Lower bounds from spin-reflection positivity for a seven-site cluster with 16 bonds in the attractive Hubbard model

The seven sites have one orbital each, and the 16 bonds are 1–2–…–7, 1–3, 1–5, 1–6, 1–7, 2–5, 2–7, 3–6, 3–7, 4–6 and 5–7. The Hamiltonian is H = −Σ tᵢⱼhᵢⱼ + U Σ nᵢ↑nᵢ↓, where hᵢⱼ = Σσ (c†ᵢσ cⱼσ + h.c.) hops along a bond. The hopping tᵢⱼ is 0.3 on 1–3, 1–5, 3–7 and 5–7, and 1 on the other bonds, with U = −1.

E(N) is the lowest energy of this finite lattice model with N electrons. We certify E(4) and its even neighbours.

Bounds are rounded outwards (lower ones down, upper ones up), unless marked ≈. Differences and percentages come from the printed numbers, and errors marked < are rounded up.

Every multiplet of 4 electrons has a state with two of each spin. Its amplitudes form a 21×21 matrix W, indexed by the up and down occupations a and b. H acts as L(W) = TW + WT + D∘W, where T is the one-body operator for two spinless fermions, ∘ multiplies entries and D(a, b) = −a·b. So D is minus a Gram matrix.

Replacing a Hermitian W by |W| can't raise that term and changes no other, so some lowest state has W₀ ⪰ 0 (Lieb). If W ≻ 0 and L(W) ⪰ eW, then E(4) tr(W₀W) = tr(W₀L(W)) ≥ e tr(W₀W). This matrix form of Barta's bound needs only 21×21 factorizations for 441 amplitudes. The one-electron levels are −3.835, −1.049, 0, 0.029, 1, 1.440 and 2.416. W = 1 has L(W) = 2T − 2, so the lowest two give e ≈ 2×(−4.884) − 2 = −11.768. The best determinant found gives −10.41754 and a converged Lanczos vector −10.47696. Errors below are measured from the latter, as shares of the correlation energy between the two, 0.05942.

The matrix exp(−βT) is a number-projected BCS state, and multiplying its entries by exp(−gD), a Gutzwiller factor, keeps it positive. With tr W² = 1 and δ = 10⁻⁷ added to the diagonal, the largest e and the Rayleigh quotient bracket E(4) (a dash is below −100):

β | g = 0 | g = 0.05 | g = 0.1 | g = 0.2 | g = 0.3
0.3 | [−10.93, −8.0] | [−10.95, −7.8] | [−10.97, −7.6] | [−11.02, −7.3] | [−11.06, −6.9]
0.5 | [−10.72, −9.3] | [−10.74, −9.2] | [−10.76, −9.1] | [−10.80, −8.9] | [−10.85, −8.6]
0.7 | [−16.0, −9.85] | [−10.65, −9.81] | [−10.65, −9.75] | [−10.69, −9.60] | [−10.74, −9.3]
1.5 | [–, −10.34] | [−23, −10.35] | [−12.0, −10.36] | [−10.549, −10.33] | [−10.60, −10.23]
3 | [–, −10.410] | [−35, −10.443] | [−17.0, −10.462] | [−16.8, −10.458] | [−17.7, −10.395]
10 | [–, −10.404] | [–, −10.437] | [–, −10.458] | [–, −10.458] | [–, −10.399]

The best lower bound here, at β = 1.5 and g = 0.2, errs by 121%, and the best upper bound, at β = 3 and g = 0.1, by 25%. The latter state's own lower bound is worse than that of W = 1. Lanczos vectors grown from W = 1 needn't be positive, so δ is tuned for their lower bounds.

steps | least eigenvalue of W | δ | E(4) ≥ | error | E(4) ≤ | error
4 | −0.03 | 0.1 | −10.70 | 375% | −9.789 | >1000%
8 | −0.007 | 0.03 | −10.520 | 72% | −10.4720 | 8.3%
12 | 3×10⁻⁴ | 0.003 | −10.488 | 19% | −10.47693 | 0.050%
16 | 3×10⁻⁴ | 0.001 | −10.4784 | 2.4% | −10.47696 | <0.02%

After 38 Lanczos steps, W's eigenvalues begin 0.994, 0.065, 0.055, 0.054 and 0.037. With δ = 10⁻⁷ it proves −10.47697 ≤ E(4) ≤ −10.47696, in <0.01 s. Other sectors go the same way.

N | size of W | free electrons | E(N) ≥ | E(N) ≤ | E(N) − E(N − 2)
2 | 7 | −7.670 | −7.8376 | −7.8375 | –
4 | 21 | −9.768 | −10.4770 | −10.4769 | [−2.6395, −2.6393]
6 | 35 | −9.768 | −11.3872 | −11.3871 | [−0.9103, −0.9101]
8 | 35 | −9.710 | −12.2548 | −12.2547 | [−0.8677, −0.8675]

So at N = 4 the next pair costs 1.7290 to 1.7294 more than the last, against 2.098 for free electrons.